Sums of squares for a spin-½ chain of period two with XXX, XXZ, XZ, YY and Z terms

Each cell n ∈ ℤ has two spins ½, with Pauli matrices (Xₙ, Yₙ, Zₙ) and (X′ₙ, Y′ₙ, Z′ₙ), and

H = Σₙ [−X′ₙXₙ₊₁X′ₙ₊₁ − 2 XₙX′ₙZₙ₊₁ − X′ₙZₙ₊₁ − 0.25 Y′ₙYₙ₊₁ − Z′ₙ].

Bound the ground-state energy per cell, e, by writing H as a constant plus squares.

Bounds are rounded outwards (lower ones down, upper ones up). Gaps come from the printed numbers.

Term by term, e ≥ −5.25. Anticommuting terms do better, with a term shared among its translates where that helps: (−X′₁X₂X′₂ − X′₁Z₂ − Z′₁)² = 3 and (−X₁X′₁Z₂ − X₂X′₂Z₃)² = 2, which leaves −0.25Y′₁Y₂, so e ≥ −√3 − √2 − 0.25 ≥ −3.397.

A square A†A has a nonnegative mean, and a Pauli string's lies in [−1, 1]. Write ≃ for equality once summed over translates.
A = 5 − 2X₂ − 4Y′₁Y₂ − 2X₂X′₂Z₃ has A†A = 49 − 20X₂ − 40Y′₁Y₂ + 8X′₂Z₃ − 20X₂X′₂Z₃ ≃ 49 − 20X₁ + 8X′₁Z₂ − 40Y′₁Y₂ − 20X₁X′₁Z₂.
B = 12 − 6Z′₁ − 5X′₁Z₂ − 5X₁X′₁Z₂ − 6X′₁X₂X′₂ has B†B = 266 + 50X₁ − 144Z′₁ − 120X′₁Z₂ − 120X₁X′₁Z₂ − 144X′₁X₂X′₂.
C = 9 − 3X₂ − 3X′₁Z₂ − 4X₁X′₁Z₂ − 4X₂X′₂Z₃ has C†C = 131 + 24X₁ − 54X₂ − 54X′₁Z₂ + 24X′₂Z₃ − 72X₁X′₁Z₂ − 72X₂X′₂Z₃ ≃ 131 − 30X₁ − 30X′₁Z₂ − 144X₁X′₁Z₂.
The summand of H is then ≃ 0.0062 A†A + 0.00694 B†B + 0.0072 C†C − 3.09304 − 0.007 X₁ − 0.00064 Z′₁ − 0.0008 X′₁Z₂ − 0.002 Y′₁Y₂ − 0.0064 X₁X′₁Z₂ − 0.00064 X′₁X₂X′₂, so e ≥ −3.11052, after subtracting the sizes of the leftover strings.

Matrix-product states of bond dimension χ give e ≤ −2.807 (χ = 2), −2.883 (χ = 4) and −2.885 (χ = 8 to 32). From its unrounded means, the best has ⟨A†A⟩ = 6.6, ⟨B†B⟩ = 15.8 and ⟨C†C⟩ = 9.36. With their weights these contribute 0.041 + 0.110 + 0.067 = 0.218 to its excess of about 0.226 over −3.11052, and the leftover strings the rest. The best product state found has −2.572, which puts the correlation energy at about 0.313. Gaps to −2.885 below are fractions of that.

A semidefinite program finds the best squares built from all strings, of limited length, in a window of sites (ordered 1, 1′, 2, …), with leftover terms of H bounded by their size:

most factors | most sites spanned | window | strings | e ≥ | gap | time
1 | 1 | 4 | 13 | −4.601 | 548% | 0.01 s
1 | 1 | 12 | 37 | −4.601 | 548% | 0.01 s
2 | 2 | 4 | 40 | −3.179 | 94% | 0.02 s
2 | 2 | 10 | 112 | −3.007 | 39% | 0.1 s
2 | 3 | 6 | 100 | −2.979 | 30% | 0.07 s
3 | 3 | 4 | 112 | −3.114 | 73% | 0.06 s
3 | 3 | 6 | 208 | −2.910 | 8.0% | 0.6 s
2 | 3 | 10 | 184 | −2.955 | 22% | 0.8 s
3 | 4 | 6 | 397 | −2.899 | 4.5% | 5 s

So −2.899 ≤ e ≤ −2.885. The lower bound comes from the row (3, 4, 6), by a separate certificate that is not printed. The row (2, 3, 6) falls from −2.979 to −3.012 when the squares may not use X′ₙYₙ₊₁ anywhere, −2.998 without XₙXₙ₊₁, −2.997 without Xₙ, −2.996 without X′ₙZₙ₊₁, −2.995 without ZₙX′ₙ, −2.993 without X′ₙ, −2.990 without Y′ₙZₙ₊₁ and −2.990 without XₙX′ₙ. Other strings, which it uses no more than these, were not tested.

uncertified mean | best row's optimum | trial state
X′ₙXₙ₊₁X′ₙ₊₁ | 0.395 | 0.382
XₙX′ₙZₙ₊₁ | 0.582 | 0.571
X′ₙZₙ₊₁ | 0.658 | 0.665
Y′ₙYₙ₊₁ | 0.563 | 0.582
Z′ₙ | 0.542 | 0.552
Xₙ | 0.645 | 0.651